Free energy of the spin-1 Ising model with couplings of both signs in a field on the square lattice with two types of bond

The infinite square lattice has a site at each integer (x,y). Sites that differ by (1,0) share a bond of type 1, and those that differ by (0,1) share a bond of type 2. Each site has a spin σ = +1, 0 or −1. The Boltzmann weight has a factor 2^(σᵢσⱼ) for each bond of type 1, (1/5)^(σᵢσⱼ) for each bond of type 2 and 5^σᵢ for each site. Bound κ = lim Z^(1/N), where Z sums these weights on a rectangle of N sites with free boundaries. The free energy per site is −kT ln κ.

Bounds are rounded outwards (lower ones down, upper ones up), and the gaps between them come from the printed numbers.

Let λₙ and μₙ be the growth factors of Z per row on an open strip and on a cylinder, with rows of n sites along y. Building Z column by column instead uses a matrix S that is symmetric, because the weights are mirror symmetric. Rayleigh's principle for S, with half of a strip as trial vector, gives κ^(n−m) ≥ λₙ/λₘ for odd m < n, and tr Sⁿ gives κⁿ ≤ μₙ for even n (Calkin–Wilf).

Each growth factor is the top eigenvalue of a transfer matrix T. Rows equivalent under spatial symmetry form one class. Entry (i, j) sums the weights of all rows of class j that can follow one of class i.

Strip of 1, on +, 0, −: 10T = [100 10 1; 50 10 2; 25 10 4] has the characteristic factor x³ − 114x² + 895x − 750, so λ₁ ≈ 10.559.
Strip of 2, on ++, +0, +−, 00, 0−, −−: 500T = [10000 10000 5000 500 100 1; 5000 7500 6250 500 150 2; 2500 6250 10625 500 250 4; 2500 5000 5000 500 200 4; 1250 3750 6250 500 300 8; 625 2500 5000 500 400 16] maps (53, 38, 37, 25, 22, 16) to (1109716, 797082, 781189, 524464, 459228, 334681), so 459228/22 ≤ 500λ₂ ≤ 781189/37. Numerically, λ₂ ≈ 42.014.
Cylinder of 2, joined both ways round, on ++, +0, +−, 00, 0−, −−: 2500T = [10000 50000 125000 2500 500 1; 5000 37500 156250 2500 750 2; 2500 31250 265625 2500 1250 4; 2500 25000 125000 2500 1000 4; 1250 18750 156250 2500 1500 8; 625 12500 125000 2500 2000 16] maps (24, 27, 42, 21, 25, 20) to (6905020, 7766290, 12143830, 6062580, 7188910, 5705320), so 5705320/20 ≤ 2500μ₂ ≤ 12143830/42. Numerically, μ₂ ≈ 115.60.

Each eigenvalue lies between a Rayleigh quotient and the largest ratio (Tv)ᵢ/vᵢ of a positive vector (Collatz–Wielandt), and what follows uses those enclosures unrounded, or the exact values. The table takes the best m, and gives the least gap so far in ln κ over the estimated entropy, Δ ≈ 0.13 per site.
n | m | κ ≥ | κ ≤ | gap/Δ | time
2 | 1 | 3.9789 | 10.7520 | 765% | <0.01 s
3 | 1 | 10.1392 | – | 45% | <0.01 s
4 | 1 | 7.2173 | 10.3167 | 13% | <0.01 s
5 | 3 | 10.2918 | – | 1.9% | <0.01 s
6 | 1 | 8.2600 | 10.2954 | 0.27% | <0.01 s
7 | 5 | 10.2935 | – | 0.14% | <0.01 s
8 | 1 | 8.78052 | 10.29372 | 0.016% | 0.08 s
9 | 7 | 10.29355 | – | 0.013% | 0.07 s
10 | 1 | 9.091866 | 10.293571 | 0.0016% | 0.9 s
11 | 9 | 10.2935531 | – | 0.0013% | 0.9 s
12 | 1 | 9.2981420 | 10.2935552 | 0.00016% | 13 s

Parity matters here: λ₃/λ₂ = 25.837 exceeds κ and μ₃^(1/3) = 6.676 is below κ. Strips and cylinders with rows along x give 10.29310 ≤ κ ≤ 10.29356 up to n = 8.

Altogether 10.2935531 ≤ κ ≤ 10.2935552, so 2.33151778 ≤ ln κ ≤ 2.33151800. With all weights raised to the powers 1 ∓ 0.001, μ₁₂ gives κ ≤ 10.2708982 and κ ≤ 10.3162660. As ln κ is convex in that power, chords to κ ≥ 10.2935531 bound its slope, the mean log weight per site: 2.20330 ≤ ⟨ln w⟩ ≤ 2.20409. So the entropy has 0.12742 ≤ ln κ − ⟨ln w⟩ ≤ 0.12822.